The vertical doublet–quartet gap of MgAl, by partitioning

MgAl has a bond of 2.94 Å, with z pointing from Mg to Al. Ĥ is the Coulomb Hamiltonian of 5 electrons (20 more are frozen) in 8 orbitals: 7σ² 8σ² 3π¹ of Hartree–Fock (ROHF) in cc-pVTZ, and the 5 virtual combinations closest to the ANO-RCC-MB space. Its rounded integrals define a finite-basis problem, not the continuum one. Energies are in mEh, with totals counted from E(ROHF) = −441.486 Eh. The spin-averaged Fock levels are 7σ −414 (77% on Al), 8σ −249 (69% on Mg), 3π −72/26, 9σ 22 (53% on Mg), 4π 91/104 and 10σ 214 (55% on Mg). Percentages are uncertified weights of orbitals on atoms and, below, of vectors in excitations i → a of the ROHF determinant (only the largest are listed). The active orbitals are then relaxed to minimize the mean energy of the two states below (CASSCF), and keep their names.

Bound G = E(quartet) − E(doublet) between the lowest states of each spin in these orbitals (labels in C₂v), from growing sets of perturbatively selected configurations. Bounds are rounded outwards. Widths are taken from the printed bounds; other table entries, intermediate steps and diagnostics use unrounded values.

As an exception, the bounds on G come from the printed bounds on the two energies. The Ritz bound U is rounded up.

Each set starts from the heaviest configuration in its spin's lowest state, as found by an untimed diagonalization. The kept configurations give a Ritz bound U, with residual r. Replacing Ĥ's block among the others by anything smaller gives a lower bound, as a small Schur complement. Two choices are a flat floor q, and a scaled diagonal U + κ(D − U), with D each configuration's mean energy. The best q and κ are found from that whole block, and proved by Cholesky factorizations. For small r, the scaled bound is usually about U − e₂/κ, where e₂ = Σr²/(D − U) is the second-order correction.

The doublet (252 ²B₁ states) starts from ROHF's occupations. Its largest second-order terms are 15.0 (8σ² → 9σ²), 8.15 (7σ 8σ → 3π 4π) and 5.56 (7σ² → 3π²). With a residual norm of 168.85 and q = 17, the flat bound is 10.48 − √(6.52² + 168.85²) ≈ −158.5.
kept | ms | U | ‖r‖ | q | flat bound | e₂ | κ | scaled bound | state that limits κ
1 | 22 | 4.0 | 169 | 17 | −158.5 | 60.9 | 0.08 | −145.0 | 86% 8σ → 9σ
4 | 20 | −12.4 | 158 | 19 | −156.4 | 43.1 | 0.17 | −128.4 | 85% 8σ → 9σ
11 | 17 | −20.8 | 142 | 97 | −116.9 | 33.6 | 0.39 | −88.0 | 35% 3π → 4π
28 | 15 | −40.4 | 104 | 102 | −100.3 | 15.2 | 0.44 | −73.7 | 38% 3π → 4π
58 | 18 | −53.1 | 53.1 | 324 | −61.6 | 3.10 | 0.63 | −58.6 | 26% 8σ² → 3π 4π
113 | 25 | −55.7 | 29.5 | 373 | −58.0 | 0.862 | 0.73 | −57.0 | 38% 8σ² → 3π 4π
With 58 kept, the scaled bound is 2.0 under the uncertified −56.639, and the flat one 5.0. Plain U − e₂ is no bound: with 4 kept it gives −55.5, above that −56.639.

The quartet (126 ⁴B₁ states) starts from 8σ → 9σ. Its largest second-order terms are 5.80 (7σ² 8σ → 3π² 9σ), 5.43 (7σ → 10σ) and 5.19 (7σ 3π → 9σ 4π). With a residual norm of 154.63 and q = 88, the flat bound is 61.52 − √(26.48² + 154.63²) ≈ −95.4.
kept | ms | U | ‖r‖ | q | flat bound | e₂ | κ | scaled bound | state that limits κ
1 | 5 | 35.1 | 155 | 88 | −95.4 | 55.5 | 0.28 | −68.2 | 42% 7σ → 9σ
3 | 7 | 26.9 | 144 | 112 | −82.4 | 42.0 | 0.39 | −50.5 | 47% 7σ → 9σ
11 | 8 | 9.8 | 116 | 128 | −63.6 | 24.3 | 0.51 | −32.2 | 46% 7σ → 9σ
18 | 8 | 0.8 | 97.3 | 132 | −54.7 | 14.9 | 0.57 | −24.5 | 54% 7σ → 9σ
32 | 8 | −7.9 | 69.4 | 262 | −26.8 | 6.18 | 0.68 | −17.5 | 42% 8σ → 10σ
57 | 11 | −13.6 | 26.1 | 429 | −15.4 | 0.795 | 0.74 | −14.9 | 43% 7σ 8σ → 3π 4π
With 32 kept, the scaled bound is 3.0 under the uncertified −14.529, and the flat one 12. Plain U − e₂ is no bound: with 18 kept it gives −14.1, above that −14.529. Ignoring the signs outside the kept 32, as Gershgorin's discs do, would cut κ from 0.68 to 0.27.

Factorizations show that no other symmetry of either spin in this space falls below its bound. Row by row, with the better lower bound, G lies in [−72.2, 180.1], [−38.1, 155.3], [−11.4, 97.8], [15.9, 74.5], [35.6, 50.7] and [40.8, 43.4]. The last is [1.110, 1.181] eV, with a width of 6.2% of the uncertified |G| = 42.11 mEh. In this space the doublet is lower, as row 4 is the first to show.

Varying Mg–Al, with new orbitals and about 45% kept:
Mg–Al | doublet | energy | quartet | energy | G
2.94 Å | ²B₁, 84% ROHF's occupations | [−57.0, −55.7] | ⁴B₁, 89% 8σ → 9σ | [−14.9, −13.6] | [40.8, 43.4]
3.40 Å | ²B₁, 86% ROHF's occupations | [−57.9, −56.7] | ⁴B₁, 81% 8σ → 9σ | [2.6, 4.3] | [59.3, 62.2]
4.00 Å | ²B₁, 88% ROHF's occupations | [−55.91, −55.51] | ⁴B₁, 69% 8σ → 9σ | [20.9, 23.4] | [76.41, 79.31]
4.70 Å | ²B₁, 88% ROHF's occupations | [−56.76, −56.60] | ⁴B₁, 62% 8σ → 9σ | [35.30, 35.52] | [91.90, 92.28]

So G rises at each step from 2.94 Å to 4.70 Å.